A moment hierarchy for Cr₁₈ as a nonagonal prism

All 18 sites are Cr³⁺ (s = 3/2). H = Σ J Sᵢ·Sⱼ over 27 bonds (model values, cm⁻¹):
J = 12 on 1–10, 2–11, 3–12, 4–13, 5–14, 6–15, 7–16, 8–17, 9–18
J = 6 on the path 1–2–…–9, the path 10–11–…–18, 1–9, 10–18
It has 6.9×10¹⁰ states and 36 site symmetries. Enclose its ground-state energy E₀.

Bounds are rounded outwards (lower ones down, upper ones up), and μ is rounded up. Gaps and percentages come from the printed bounds.

Luttinger–Tisza. The matrix J has det(x − J) = x(x + 18)²(x − 6)²(x − 24)(x³ + 36x² + 324x + 648)²(x³ − 36x² + 324x − 216)². Its lowest eigenvalue is about −23.276 (2-fold), so J + μ ⪰ 0 for μ = 23.28. Then H + ½Σ μSᵢ² is a sum of squares, and E₀ ≥ −½Σ μ s(s+1) = −½(18×23.28×3.75) ≥ −785.70. With s² instead, unentangled states have ⟨H⟩ ≥ −471.42.

Or split H into solvable pieces and their symmetry images, and add up the minima. S(A) sums the spins on the sites A:
  6 S(1,11)·S(2,10) ≥ −6×3×(3 + 1) = −72 [9 images]
Pairs in several pieces get their full J: 2×6 = 12 on 1–10 (and pairs equivalent by symmetry). So E₀ ≥ −9×72 = −648. Luttinger–Tisza's optimum would make 6 S(1,11)·S(2,10) ≈ −87, below its minimum.

Matrix-product states of spin 0 keeping 10, 30, 100 and 300 multiplets (17 s) certify E₀ ≤ −570.61, −573.82, −573.95 and −573.95. From below, minimize ⟨H⟩ over moments that obey ⟨O†O⟩ ≥ 0 for O in a growing span of operators, and two commutator conditions that any ground state meets. Quadratics are Sᵢ·Sⱼ, Sᵢ×Sⱼ and the symmetric traceless tensors SᵢᵃSⱼᵇ (also with i = j). Gaps are relative to the best trial energy, −573.95:
  the identity and the 18 spins, which is Luttinger–Tisza with the best μ (9 moments, <0.1 s): E₀ ≥ −785.58, gap 37%
  + quadratics on the 27 bonds (77 moments, 0.1 s): E₀ ≥ −583.38, gap 1.6%
  + quadratics on 63 pairs within distance 2 (210 moments, 0.2 s): E₀ ≥ −580.97, gap 1.2%
  + quadratics on all 153 pairs (398 moments, 0.6 s): E₀ ≥ −579.98, gap 1.1%
  + ⟨[H, Sᵢ·Sⱼ×Sₖ]⟩ = 0 (398 moments, 0.6 s): E₀ ≥ −579.81, gap 1.0%
  + ⟨[O†, [H, O]]⟩ ≥ 0 (398 moments, 2 s): E₀ ≥ −578.82, gap 0.85%
  + Sᵢ(Sⱼ·Sₖ) and Sᵢ·Sⱼ×Sₖ on connected sites (1151 moments, 5 s): E₀ ≥ −575.27, gap 0.23%
So −31.960 ≤ E₀/18 ≤ −31.886. Entanglement gains at least −471.42 + 573.95 = 102.53 cm⁻¹, and the enclosure's width, 1.32, is 1.3% of that.

The quadratics gain 205.6 in reaching −579.98. That bound falls to −594.02 (7% of the gain lost) without Sᵢ·Sⱼ, falls to −692.22 (55% of the gain lost) without Sᵢ×Sⱼ and barely changes without the tensors.

Uncertified mean ⟨Sᵢ·Sⱼ⟩ in the last relaxation (trial state in brackets), for 135 of the 153 pairs:
  distance 1: −2.26 (−2.24) on 18 pairs like 1–2, −3.07 (−3.07) on 9 pairs like 1–10
  distance 2: 1.38 (1.36) on 18 pairs like 1–3, 1.95 (1.94) on 18 pairs like 1–11
  distance 3: −0.83 (−0.81) on 18 pairs like 1–4, −1.40 (−1.38) on 18 pairs like 1–12
  distance 4: 0.27 (0.26) on 18 pairs like 1–5
  distance 5: −0.28 (−0.27) on 18 pairs like 1–14
The pieces' gap of 13% arises as the trial state's unrounded correlations give 6 S(1,11)·S(2,10) ≈ −63.8 against −72.

With ⟨H⟩ at most the trial energy, quadratics and commutators certify that in any ground state ⟨Sᵢ·Sⱼ⟩, averaged over the 18 pairs like 1–2, is in [−2.34, −2.15], out of [−3.75, 2.25]. Likewise S(S+1) ≤ 3.7, so the total spin is at most 1.